A ladder of bounds on the lowest ¹Σ⁺, ³Σ⁺, ³Π and ¹Π levels of BH⁴⁺ at R = 2 bohr

Two electrons move in the continuum around fixed nuclei: B and H are a distance R apart, where R = 2. In atomic units Ĥ = h₁ + h₂ + 1/r₁₂, with h = −∇²/2 − 5/r_B − 1/r_H. Energies omit the nuclear repulsion, 5/2 = 2.5. The point group is C∞v, of whose rotations about the z axis only multiples of 45° are used to sort the states. In each of the sectors ¹Σ⁺ (totally symmetric), ³Σ⁺, ³Π (transforming like x) and ¹Π, the levels are E₀ ≤ E₁ ≤ …, with each multiplet counted once. Enclose E₀.

Bounds are rounded outwards (lower ones and ρ down, upper ones up). Percentage gaps come from the printed numbers.

The simplest bound unites the centres. With the hydrogen-like g_A = −∇²/2 − 6/r_A, h = (5/6)g_B + (1/6)g_H, so dropping the repulsion and filling each g's shells gives at least −36 for singlets (1s²) and −22.5 for triplets (1s 2s). The states of h below −0.9 are counted by the eigenvalues above 1 of its Birman–Schwinger kernel. Expanding that in 1300 Sturmians, with a bound on the rest, shows that eigenvalue number 31 is at most 0.937, so there are only 30: 10×σ + 6×π + 3×δ + φ. Gaussian orbitals |i⟩ approximate those, and 6×σ + 3×π + δ more allow for correlation. Bounds on their residuals prove h ≥ Σ eᵢ|i⟩⟨i| − 0.9(1 − P), where P projects on all 44. These are the main ones used below, with their radius about the centre of charge, their mean inverse distance from each kind of centre (which shows where they sit) and their e:

orbital | √⟨r²⟩ | ⟨1/r_B⟩ | ⟨1/r_H⟩ | e
1σ | 0.479 | 5.00 | 0.50 | −13.004
2σ | 1.09 | 1.18 | 0.79 | −3.845
1π | 1.12 | 1.26 | 0.48 | −3.601
3σ | 1.39 | 1.27 | 0.38 | −3.505
4σ | 1.9 | 0.68 | 1.26 | −2.399
2π | 2.1 | 0.60 | 0.58 | −1.922
5σ | 2.4 | 0.57 | 0.44 | −1.803
3π | 2.6 | 0.58 | 0.32 | −1.705
4π | 3.1 | 0.39 | 0.43 | −1.167

¹Σ⁺ has 16·17/2 (σ⊗σ) + 9·10/2 (π⊗π) + 4·5/2 (δ⊗δ) + 1·2/2 (φ⊗φ) = 192 configurations. ³Σ⁺ has 16·15/2 (σ⊗σ) + 9·8/2 (π⊗π) + 4·3/2 (δ⊗δ) = 162 configurations. ³Π has 16·9 (σ⊗π) + 9·4 (π⊗δ) + 4·1 (δ⊗φ) = 184 configurations. ¹Π has 16·9 (σ⊗π) + 9·4 (π⊗δ) + 4·1 (δ⊗φ) = 184 configurations. Without repulsion a configuration has its bare energy, the sum of its e. A state with an electron outside P is only known to lie above −13.004 − 0.9 = −13.904, a ceiling on every bound from these orbitals. Bazley's projection restores part of the repulsion: by Cauchy–Schwarz, 1/r₁₂ is at least the operator that is (Q r₁₂ Q)⁻¹ on a set Q of configurations and 0 elsewhere, so that replacement lowers every level.

Alone in Q, a configuration is lifted by 1/⟨r₁₂⟩, which is less than its true ⟨1/r₁₂⟩, while the others stay at their bare energies. The lowest few are:

sector | configuration | bare | ⟨r₁₂⟩ | bare + 1/⟨r₁₂⟩ | ⟨1/r₁₂⟩
¹Σ⁺ | (1σ)² | −13.004 − 13.004 = −26.008 | 0.4374 | −23.72 | 3.13
¹Σ⁺ | 1σ 2σ | −13.004 − 3.845 = −16.849 | 1.173 | −16.00 | 1.17
¹Σ⁺ | 1σ 3σ | −13.004 − 3.505 = −16.509 | 1.132 | −15.63 | 1.23
¹Σ⁺ | 1σ 4σ | −13.004 − 2.399 = −15.403 | 2.008 | −14.90 | 0.681
³Σ⁺ | 1σ 2σ | −13.004 − 3.845 = −16.849 | 1.209 | −16.02 | 1.00
³Σ⁺ | 1σ 3σ | −13.004 − 3.505 = −16.509 | 1.165 | −15.65 | 1.03
³Σ⁺ | 1σ 4σ | −13.004 − 2.399 = −15.403 | 2.019 | −14.91 | 0.625
³Σ⁺ | 1σ 5σ | −13.004 − 1.803 = −14.807 | 2.304 | −14.37 | 0.534
³Π | 1σ 1π | −13.004 − 3.601 = −16.605 | 1.068 | −15.67 | 1.14
³Π | 1σ 2π | −13.004 − 1.922 = −14.926 | 2.074 | −14.44 | 0.583
³Π | 1σ 3π | −13.004 − 1.705 = −14.709 | 2.313 | −14.28 | 0.552
³Π | 1σ 4π | −13.004 − 1.167 = −14.171 | 3.083 | −13.85 | 0.388
¹Π | 1σ 1π | −13.004 − 3.601 = −16.605 | 1.013 | −15.62 | 1.31
¹Π | 1σ 2π | −13.004 − 1.922 = −14.926 | 2.070 | −14.44 | 0.601
¹Π | 1σ 3π | −13.004 − 1.705 = −14.709 | 2.304 | −14.27 | 0.588
¹Π | 1σ 4π | −13.004 − 1.167 = −14.171 | 3.083 | −13.85 | 0.390

With Q made of all configurations of the lowest orbitals (27 s in all), each sector's first two levels are bounded as follows:

orbitals | size of Q in ¹Σ⁺ | E₀ ≥ | E₁ ≥ | size of Q in ³Σ⁺ | E₀ ≥ | E₁ ≥ | size of Q in ³Π | E₀ ≥ | E₁ ≥ | size of Q in ¹Π | E₀ ≥ | E₁ ≥
1 | 1 | −23.722 | −16.849 | 0 | −16.849 | −16.509 | 0 | −16.605 | −14.926 | 0 | −16.605 | −14.926
2 | 3 | −23.697 | −16.509 | 1 | −16.509 | −16.022 | 0 | −16.605 | −14.926 | 0 | −16.605 | −14.926
4 | 4 | −23.692 | −16.509 | 1 | −16.509 | −16.022 | 2 | −15.667 | −14.926 | 2 | −15.618 | −14.926
5 | 7 | −23.655 | −15.982 | 3 | −16.025 | −15.636 | 3 | −15.664 | −14.926 | 3 | −15.618 | −14.926
8 | 13 | −23.647 | −15.955 | 7 | −16.002 | −15.634 | 8 | −15.653 | −14.709 | 8 | −15.606 | −14.709
13 | 22 | −23.639 | −15.940 | 13 | −15.991 | −15.632 | 18 | −15.632 | −14.431 | 18 | −15.579 | −14.425
18 | 47 | −23.628 | −15.934 | 34 | −15.986 | −15.607 | 36 | −15.630 | −14.426 | 36 | −15.578 | −14.420
30 | 83 | −23.621 | −15.930 | 63 | −15.983 | −15.600 | 81 | −15.622 | −14.415 | 81 | −15.567 | −14.409
36 | 140 | −23.539 | −15.894 | 115 | −15.958 | −15.564 | 122 | −15.587 | −14.403 | 122 | −15.525 | −14.396
44 | 192 | −23.221 | −15.846 | 162 | −15.936 | −15.536 | 184 | −15.552 | −14.390 | 184 | −15.467 | −14.379

For a normalized ψ of K symmetrized correlated Gaussians, λ = ⟨Ĥ⟩ is an upper bound and r = (Ĥ − λ)ψ is the residual. If λ < ρ ≤ E₁, then (Ĥ − E₀)(Ĥ − ρ) ≥ 0, which gives Temple's E₀ ≥ λ − ‖r‖²/(ρ − λ). Even with half its kinetic energy, h is certified to stay above −27. So with T the electrons' kinetic energy and any s > 0, Ĥ + c ≥ (T + s)/2 for c = 54 + s/2. Dividing the product by Ĥ + c discounts the residual's short wavelengths, and gives the weighted bound E₀ ≥ λ − μ(ρ + c)/(ρ − λ) for a certified μ ≥ 2⟨r|(T + s)⁻¹|r⟩. Both norms are rounded up far enough to cover the rounding of λ.

¹Σ⁺ has ρ = −15.846, s = 20 and c = 64:

K | λ | ‖r‖² | μ | Temple's bound | weighted bound | seconds
1 | −20.811 | 339 | 3.73 | −89.1 | −56.988 | 0.07
2 | −22.505 | 299 | 1.10 | −67.5 | −30.460 | 0.1
4 | −22.913 | 187 | 0.260 | −49.4 | −24.685 | 0.2
8 | −23.018 | 97.7 | 0.0328 | −36.7 | −23.239 | 0.5
16 | −23.0307 | 32.1 | 0.00228 | −27.50 | −23.0460 | 0.9
32 | −23.031572 | 10.3 | 0.000135 | −24.47 | −23.032477 | 2.5
64 | −23.0316203 | 3.99 | 5.38×10⁻⁶ | −23.587 | −23.0316564 | 5.7

In the last row ρ − λ = 7.1856203, so the weighted bound subtracts 5.38×10⁻⁶·48.154/7.1856203 ≤ 0.0000361.

³Σ⁺ has ρ = −15.536, s = 20 and c = 64:

K | λ | ‖r‖² | μ | Temple's bound | weighted bound | seconds
4 | −15.804 | 87.9 | 0.0781 | −343.8 | −29.928 | 0.2
8 | −15.872 | 61.1 | 0.0621 | −197.8 | −24.830 | 0.5
16 | −15.915 | 46.5 | 0.0187 | −138.7 | −18.307 | 1.2
32 | −15.925 | 21.4 | 0.00258 | −71.0 | −16.247 | 2.7
64 | −15.9270 | 6.47 | 0.000237 | −32.5 | −15.9564 | 5.8
128 | −15.92709 | 3.75 | 2.18×10⁻⁵ | −25.52 | −15.92980 | 14
256 | −15.927103 | 3.19 | 5.26×10⁻⁶ | −24.09 | −15.927755 | 42

In the last row ρ − λ = 0.391103, so the weighted bound subtracts 5.26×10⁻⁶·48.464/0.391103 ≤ 0.000652.

³Π has ρ = −14.39, s = 20 and c = 64 (its Gaussians also reach ³Φ, which Bazley's bound puts above −13.904):

K | λ | ‖r‖² | μ | Temple's bound | weighted bound | seconds
2 | −15.011 | 177 | 0.795 | −300.1 | −78.522 | 0.2
4 | −15.403 | 128 | 0.231 | −141.8 | −26.716 | 0.4
8 | −15.520 | 72.1 | 0.0397 | −79.4 | −17.263 | 0.7
16 | −15.537 | 22.2 | 0.00354 | −34.9 | −15.691 | 1.5
32 | −15.5401 | 8.13 | 0.000386 | −22.61 | −15.5568 | 3.3
64 | −15.54028 | 5.50 | 7.90×10⁻⁵ | −20.33 | −15.54369 | 7.3
128 | −15.54030 | 4.38 | 2.38×10⁻⁵ | −19.35 | −15.54133 | 19

In the last row ρ − λ = 1.15030, so the weighted bound subtracts 2.38×10⁻⁵·49.61/1.15030 ≤ 0.00103.

¹Π has ρ = −14.379, s = 20 and c = 64 (its Gaussians also reach ¹Φ, which Bazley's bound puts above −13.904):

K | λ | ‖r‖² | μ | Temple's bound | weighted bound | seconds
2 | −14.940 | 179 | 0.784 | −334.1 | −84.286 | 0.1
4 | −15.311 | 128 | 0.221 | −152.7 | −27.078 | 0.3
8 | −15.421 | 71.4 | 0.0397 | −84.0 | −17.312 | 0.7
16 | −15.437 | 29.0 | 0.00410 | −42.9 | −15.630 | 1.4
32 | −15.4410 | 11.7 | 0.000567 | −26.5 | −15.4675 | 3.1
64 | −15.44133 | 5.01 | 8.15×10⁻⁵ | −20.16 | −15.44514 | 7.1
128 | −15.44136 | 3.94 | 2.16×10⁻⁵ | −19.16 | −15.44237 | 19

In the last row ρ − λ = 1.06236, so the weighted bound subtracts 2.16×10⁻⁵·49.621/1.06236 ≤ 0.00101.

Here are the lower bounds together. In brackets is each one's gap to the best upper bound, relative to the ionization energy (the ion's ground energy, from a separate trial function, less this level's upper bound: −13.000 + 23.031 = 10.031 for ¹Σ⁺, −13.000 + 15.927 = 2.927 for ³Σ⁺, −13.000 + 15.540 = 2.540 for ³Π, −13.000 + 15.441 = 2.441 for ¹Π).

method | ¹Σ⁺ | ³Σ⁺ | ³Π | ¹Π
united centres | −36 (129%) | −22.5 (225%) | −22.5 (274%) | −36 (842%)
bare | −26.008 (30%) | −16.849 (31%) | −16.605 (42%) | −16.605 (48%)
Bazley, one configuration | −23.722 (6.9%) | −16.509 (20%) | −15.669 (5.1%) | −15.618 (7.2%)
Bazley, 44 orbitals | −23.221 (1.9%) | −15.936 (0.30%) | −15.552 (0.46%) | −15.467 (1.1%)
Temple | −23.587 (5.5%) | −24.09 (279%) | −19.35 (150%) | −19.16 (152%)
weighted | −23.0316564 (0.00036%) | −15.927755 (0.022%) | −15.54133 (0.041%) | −15.44237 (0.041%)
E₀ ∈ | [−23.0316564, −23.0316203] | [−15.927755, −15.927103] | [−15.54133, −15.54030] | [−15.44237, −15.44136]

³Σ⁺ − ¹Σ⁺ is in [7.1038653, 7.1045534], and the first row whose bound on ³Σ⁺ proves that order is "united centres". ³Π − ¹Σ⁺ is in [7.4902903, 7.4913564], and the first row whose bound on ³Π proves that order is "united centres". ¹Π − ¹Σ⁺ is in [7.5892503, 7.5902964], and the first row whose bound on ¹Π proves that order is "bare". Adding 2.5 for the centres puts ¹Σ⁺ above −20.532, at least 1.440 above separated ground-state B³⁺ + H⁺ (at most −(5 − 5/16)² ≤ −21.972, by a screened 1s² trial function). The lowest triplet is ³Σ⁺, as the same methods give ³Π ≥ −15.54133, ³Δ ≥ −14.254 and at least −13.904 in every other sector. The last trial functions have these means, which are not bounds (Σ runs over the electrons, and equivalent centres are averaged):

state | kinetic energy | r₁₂ | 1/r₁₂ | Σ1/r_B | Σ1/r_H
¹Σ⁺ | 22.029 | 0.482 | 2.814 | 9.375 | 1.001
³Σ⁺ | 14.444 | 1.43 | 0.838 | 5.966 | 1.379
³Π | 14.637 | 1.24 | 0.982 | 6.036 | 0.978
¹Π | 14.548 | 1.27 | 1.017 | 6.006 | 0.976